Sharing out the kinetic energy in H₅⁴⁺ as a piece of the face-centred cubic lattice

Nuclei 1–5, each of charge 1, are fixed at (0,0,1), (1,0,0), (2,0,1), (3,1,1) and (4,0,1), in units of 1.5/√2. An electron in ℝ³, at distances r₁, …, r₅ from them, has H = −½Δ − 1/r₁ − … − 1/r₅ in atomic units. How well do fragments of fewer than 5 nuclei bound its ground energy E from below?

Bounds are rounded outwards (lower ones down, upper ones up). Gaps, and the percentages of them closed, come from the printed bounds.

The point group C₂ makes the sites within {1,5} and {2,4} equivalent. The distances are
site | to 1 | to 2 | to 3 | to 4 | to 5
1 | 0 | 1.5 | 2.12 | 3.35 | 4.24
2 | 1.5 | 0 | 1.5 | 2.60 | 3.35
3 | 2.12 | 1.5 | 0 | 1.5 | 2.12

If H is an average of Hamiltonians with charges on fewer sites, E is at least the average of their ground energies, since H's ground state is a trial state for each of these fragments. If each fragment's weight is shared among its images under C₂, it's enough to match the total charges 2 on {1,5}, 2 on {2,4} and 1 on {3}. Single atoms do best with charge 5 each and the weights 2/5, 2/5 and 1/5, which gives E ≥ −12.5. For more sites, a search with linear programs picks weights, and charges in steps of 0.5. Beyond pairs it skips some sets of sites, favouring the most spread out. Pairs are certified in spheroidal coordinates, larger fragments by Birman–Schwinger.

With nearest-neighbour pairs:
−½Δ − 3/r₁ − 2/r₂ (sites 1.5 apart) ≥ −5.871, weight 2/3
−½Δ − 2/r₂ − 3/r₃ (sites 1.5 apart) ≥ −5.871, weight 1/3
The charges add up: (2/3)(3) = 2 on {1,5}; (2/3)(2) + (1/3)(2) = 2 on {2,4}; (1/3)(3) = 1 on {3}. So E ≥ −(2/3)(5.871) − (1/3)(5.871) ≥ −5.871.

With all pairs:
−½Δ − 2.5/r₁ − 2.5/r₃ (sites 2.12 apart) ≥ −4.428, weight 2/5
−½Δ − 2.5/r₁ − 2.5/r₄ (sites 3.35 apart) ≥ −3.883, weight 2/5
−½Δ − 2.5/r₂ − 2.5/r₄ (sites 2.60 apart) ≥ −4.139, weight 1/5
The charges add up: (2/5)(2.5) + (2/5)(2.5) = 2 on {1,5}; (2/5)(2.5) + (1/5)(5) = 2 on {2,4}; (2/5)(2.5) = 1 on {3}. So E ≥ −(2/5)(4.428) − (2/5)(3.883) − (1/5)(4.139) ≥ −4.153.

With triples:
−½Δ − 1.5/r₁ − 1.5/r₂ − 2/r₄ (sites 1.5, 3.35, 2.60 apart) ≥ −3.129, weight 4/11
−½Δ − 1.5/r₁ − 1.5/r₃ − 1.5/r₅ (sites 2.12, 4.24, 2.12 apart) ≥ −2.604, weight 4/11
−½Δ − 2/r₁ − 2/r₃ − 2/r₅ ≥ −3.942, weight 1/11
−½Δ − 2/r₂ − 1.5/r₃ − 2/r₄ (sites 1.5, 2.60, 1.5 apart) ≥ −4.157, weight 2/11
The charges add up: (4/11)(1.5) + (4/11)(3) + (1/11)(4) = 2 on {1,5}; (4/11)(3.5) + (2/11)(4) = 2 on {2,4}; (4/11)(1.5) + (1/11)(2) + (2/11)(1.5) = 1 on {3}. So E ≥ −(4/11)(3.129) − (4/11)(2.604) − (1/11)(3.942) − (2/11)(4.157) ≥ −3.199.

With quadruples:
−½Δ − 1.5/r₁ − 1/r₂ − 1/r₃ − 1.5/r₄ (sites 1.5, 2.12, 3.35, 1.5, 2.60, 1.5 apart) ≥ −3.056, weight 16/27
−½Δ − 1/r₁ − 1/r₂ − 1/r₃ − 1.5/r₅ (sites 1.5, 2.12, 4.24, 1.5, 3.35, 2.12 apart) ≥ −2.449, weight 8/27
−½Δ − 1.5/r₁ − 1.5/r₂ − 1.5/r₃ − 2/r₅ ≥ −4.051, weight 2/27
−½Δ − 1.5/r₁ − 1.5/r₂ − 1.5/r₄ − 1.5/r₅ (sites 1.5, 3.35, 4.24, 2.60, 3.35, 1.5 apart) ≥ −3.370, weight 1/27
The charges add up: (16/27)(1.5) + (8/27)(2.5) + (2/27)(3.5) + (1/27)(3) = 2 on {1,5}; (16/27)(2.5) + (8/27)(1) + (2/27)(1.5) + (1/27)(3) = 2 on {2,4}; (16/27)(1) + (8/27)(1) + (2/27)(1.5) = 1 on {3}. So E ≥ −(16/27)(3.056) − (8/27)(2.449) − (2/27)(4.051) − (1/27)(3.370) ≥ −2.962.

All 5 nuclei together, with 11 Sturmian shells each, give −2.8197 ≤ E ≤ −2.8137 in 2.4 s. Gaps are measured from −2.8137.
fragments | site sets tried | lower | gap/(−E) | previous gap closed | added time
atoms | 3 | −12.5 | 344% | – | –
nearest-neighbour pairs | 2 | −5.871 | 109% | 68% | 0.3 s
all pairs | 6 | −4.153 | 48% | 56% | 0.3 s
triples | 5 | −3.199 | 14% | 71% | 16 s
quadruples | 3 | −2.962 | 5.3% | 62% | 14 s

By weight, the chosen pairs are 2.71 apart, against 2.38 over all 10 pairs. Searching again without one pair and its equivalents takes −4.153 to −4.347 for {1,3}, −4.241 for {2,4} and −4.171 for {1,4}. The pair bound lets each fragment choose its own state, with these uncertified moments:
state | ⟨−½Δ⟩ | ⟨1/r⟩ at 1,5 | ⟨1/r⟩ at 2,4 | ⟨1/r⟩ at 3
{1,3}, charges 2.5, 2.5 | 2.79 | 1.44 | – | 1.44
{1,4}, charges 2.5, 2.5 | 3.06 | 1.39 | 1.39 | –
{2,4}, charges 2.5, 2.5 | 2.92 | – | 1.41 | –
all 5 | 0.80 | 0.513 | 0.757 | 1.08
On average they pay 2.92 of kinetic energy for 7.07 of attraction, where the real state pays 0.80 for 3.6.

The nuclei repel by at least 4.826, so the −4.153 from all pairs, unlike the atoms' bound, puts this geometry above −0.5, the energy of hydrogen and 4 distant bare nuclei.